Temple and Schur bounds for Fe₄ as a sulfide-bridged cubane

All 4 sites are Fe²⁺ (s = 2). H = Σ J Sᵢ·Sⱼ over 6 bonds (model values, cm⁻¹):
J = 180 on 1–3
J = 150 on 1–2, 2–3, 2–4, 3–4
J = 100 on 1–4
Bound E(S), the lowest energy of total spin S, and find the ground state's spin.

Bounds are rounded outwards (lower ones down, upper ones up), and the squared elements w and the terms of Schur's sum are rounded up. Errors and differences come from the printed numbers.

With S(…) summing spins, H is H₀ = 100 S₁·S₄ + 150 S(1,4)·S₃ + 150 S(1,3,4)·S₂ plus V = 30 S₁·S₃. If S(1,4) and S(1,3,4) have spins a and b, H₀ has Kambe's levels ε = −25 a(a+1) + 75 S(S+1) − 1500. Also 30 S₁·S₃ ≥ −30×2×(2 + 1) = −180.

By Weyl, a sector's nth level is at least its nth ε − 180; ρ is this bound for n = 2. Its first Kambe state has ⟨H⟩ = η ≥ E, where each bond of V adds J × projection factors × the dot product of the groups it joins. V's squared elements w to other states follow from 6j symbols, and only nonzero ones are listed. Temple gives E ≥ η − Σw/(ρ − η) if η < ρ. The Schur complement gives E ≥ L if L < ρ and Σ w/(ε − 180 − L) ≤ η − L.

S = 0, 5 multiplets: (a, b) = (4, 2) at ε = −2000, (3, 2) at −1800, (2, 2) at −1650, (1, 2) at −1550, …
  η = −2000 + 30×(1/2)×(−10) = −2150, and ρ = −1980.
  To (3, 2) at −1800: w = 30²×9/7 < 1158
  Temple: E ≥ −2150 − 1158/170 ≥ −2156.82.
  Schur: L = −2156.56 works, as 1158/176.56 ≤ 6.559 ≤ 6.56.

S = 1, 12 multiplets: (a, b) = (4, 2) at ε = −1850, (4, 3) at −1850, (3, 1) at −1650, (3, 2) at −1650, …
  η = −1850 + 30×(1/2)×(−10) = −2000. The lowest ε is degenerate, so Weyl's E ≥ −2030 stands.

Diagonalization certifies −2154.5157 ≤ E(0) ≤ −2154.5156. Errors from that upper end, relative to η − E ≈ −2150 + 2154.5156 = 4.5156, with Schur and Ritz keeping the lowest Kambe states exactly:
  Weyl: ≥ −2180 (564%)
  Temple: ≥ −2156.82 (51%)
  1 state: ≥ −2156.56 (45%), ≤ −2150 (100%)
  2 states: ≥ −2154.571 (1.2%), ≤ −2154.37 (3.2%)
  3 states: ≥ −2154.5170 (0.031%), ≤ −2154.5120 (0.080%)
Second-order perturbation theory, −2150 − 1158/200 ≈ −2155.79, is too low by 28% of η − E.

For other spins Weyl gives E(2) ≥ −1730 from (4, 2), E(3) ≥ −1280 from (4, 2), E(4) ≥ −680 from (4, 2), and no less for the rest. So S = 0 is lowest, by between −2030 + 2154.5156 = 124.5156 and −2000 + 2154.5157 = 154.5157 cm⁻¹.